Two qubits with Heisenberg exchange, and two modes with transverse coupling

With Pauli matrices X, Y, Z and untruncated oscillators a and b, in units of a's quantum,
H = 1.5Z₁ + 3Z₂ + 0.25(X₁X₂ + Y₁Y₂ + Z₁Z₂) + a†a + 1.5b†b + 0.6(X₁ + X₂)(a + a†) + (0.3X₁ + 0.15X₂)(b + b†).
Bound the ground energy E from below, by sums of squares and by constraints on the ground state's moments.

Bounds are rounded outwards (lower ones down, upper ones up). Gaps and percentages come from the printed numbers.

H is real and commutes with Z₁Z₂(−1)^(a†a + b†b). A Ritz state with up to 10 quanta gives E ≤ −4.45655879, which is S ≈ 0.207 below the uncoupled level at −4.250. Dropping the squares A†A with A = 0.6(X₁ + X₂) + a and 1.5A†A with A = 0.2X₁ + 0.1X₂ + b leaves −0.795 + 1.5Z₁ + 3Z₂ − 0.53X₁X₂ + 0.25(Y₁Y₂ + Z₁Z₂), so E ≥ −5.1121, a gap of 3.2 S.

Any other squares A†A may be dropped too, if what remains acts on the qubits alone. Letting A combine a, a†, b, b† and qubit operators of the same symmetry gives −4.4688, closing 98% of that gap. Further terms in A, the best pair first, with the runners-up in brackets:
Z₁a and Z₁a†: −4.4587, 99.7% closed (in their place, the pair with Z₁Z₂a would reach about −4.4589 and that with X₁X₂a −4.4609).

Pruned and rounded, such a certificate is H = R + Σ Qᵢⱼvᵢ†vⱼ, with Q positive semidefinite and given by its lower triangle:
v = (X₁, iY₁, X₂, iY₂, a, a†, b, b†),
Q = [0.75; −0.625, 0.558; 0.133, −0.115, 1.421; −0.117, 0.117, −1.375, 1.339; 0.397, −0.211, 0.343, −0.265, 0.861; 0.203, −0.211, 0.257, −0.265, 0, 0.139; 0.212, −0.086, 0.089, −0.064, −0.046, −0.009, 1.483; 0.088, −0.086, 0.061, −0.064, 0.009, 0.046, 0, 0.017].
Expanding reproduces H's terms with oscillators, for example:
X₁a: 0.397 + 0.203 = 0.6
X₂a: 0.343 + 0.257 = 0.6
X₁b: 0.212 + 0.088 = 0.3
X₂b: 0.089 + 0.061 = 0.15
a†a: 0.861 + 0.139 = 1
b†b: 1.483 + 0.017 = 1.5
iY₁a: 0.211 − 0.211 = 0
iY₂a: 0.265 − 0.265 = 0
iY₁b: 0.086 − 0.086 = 0
iY₂b: 0.064 − 0.064 = 0
What remains is R = −4.224 + 0.25(Z₁ + Z₂) − 0.016(X₁X₂ − Y₁Y₂) + 0.25Z₁Z₂, whose lowest eigenvalue gives E ≥ −4.476. This short version closes 97% of the first gap.

Allowing every A that is linear in the oscillators is the same as minimizing ⟨H⟩ over moments of degree 2 with all ⟨A†A⟩ ≥ 0, and gives −4.4565607. An eigenstate also has ⟨[H, O]⟩ = 0.
A ground state has ⟨O†[H, O]⟩ ≥ 0 as well, since O cannot lower its energy. The cases that limit the fourth moments are
O = a²: ⟨1.2(X₁a†²a + X₂a†²a) + 2a†²a²⟩ ≤ 0.
O = ab: ⟨0.3X₁a†b†a + 0.15X₂a†b†a + 0.6(X₁a†b†b + X₂a†b†b) + 2.5a†b†ab⟩ ≤ 0.
O = b²: ⟨0.6X₁b†²b + 0.3X₂b†²b + 3b†²b²⟩ ≤ 0.

In the table O runs over the products whose commutator fits the degree, and ⟨Oᵢ†[H, Oⱼ]⟩ is a positive matrix. A row keeps the bound from a subset of its constraints if that came out higher.
constraints | moments | lower bound | gap/S | time
degree 2: squares | 65 | −4.4565607 | 9.2e-6 | 10 ms
and [H, O] | 65 | −4.45655959 | 3.9e-6 | 20 ms
and O†[H, O] | 65 | −4.45655957 | 3.8e-6 | 60 ms
degree 4: squares alone | 291 | −4.4565607 | 9.2e-6 | 0.1 s
and O†[H, O] for O = a², ab, b² | 291 | −4.45655979 | 4.8e-6 | 0.2 s
and [H, O] | 291 | −4.45655913 | 1.6e-6 | 0.2 s
and O†[H, O] | 291 | −4.45655913* | 1.6e-6 | 0.8 s
*Proved, but the solver was too inaccurate to tell whether these constraints give more.
Squares of degree 4 alone gain nothing, as their quartic terms cannot cancel. The solver's residuals are bounded with the ground state's ‖aᵏψ‖ ≤ 1.2ᵏ and ‖bᵏψ‖ ≤ 0.3ᵏ, which follow from taking those powers for O. Maximizing ⟨H⟩ under the last row's constraints gives E ≤ −4.4565584 with no trial state.

With ⟨H⟩ held below the Ritz bound, the sixth row encloses these moments of the equal mixture of ground states:
moment | first row's optimum (uncertified) | proved
⟨Z₁⟩ | −0.910 | [−0.9102, −0.9101]
⟨Z₂⟩ | −0.976 | [−0.9764, −0.9763]
⟨X₁X₂⟩ | 0.091 | [0.0910, 0.0911]
⟨Y₁Y₂⟩ | −0.007 | [−0.0072, −0.0071]
⟨Z₁Z₂⟩ | 0.892 | [0.8920, 0.8921]
⟨X₁a⟩ | −0.243 | [−0.2432, −0.2431]
⟨X₂a⟩ | −0.135 | [−0.1354, −0.1353]
⟨X₁b⟩ | −0.094 | [−0.0938, −0.0937]
⟨X₂b⟩ | −0.034 | [−0.0344, −0.0343]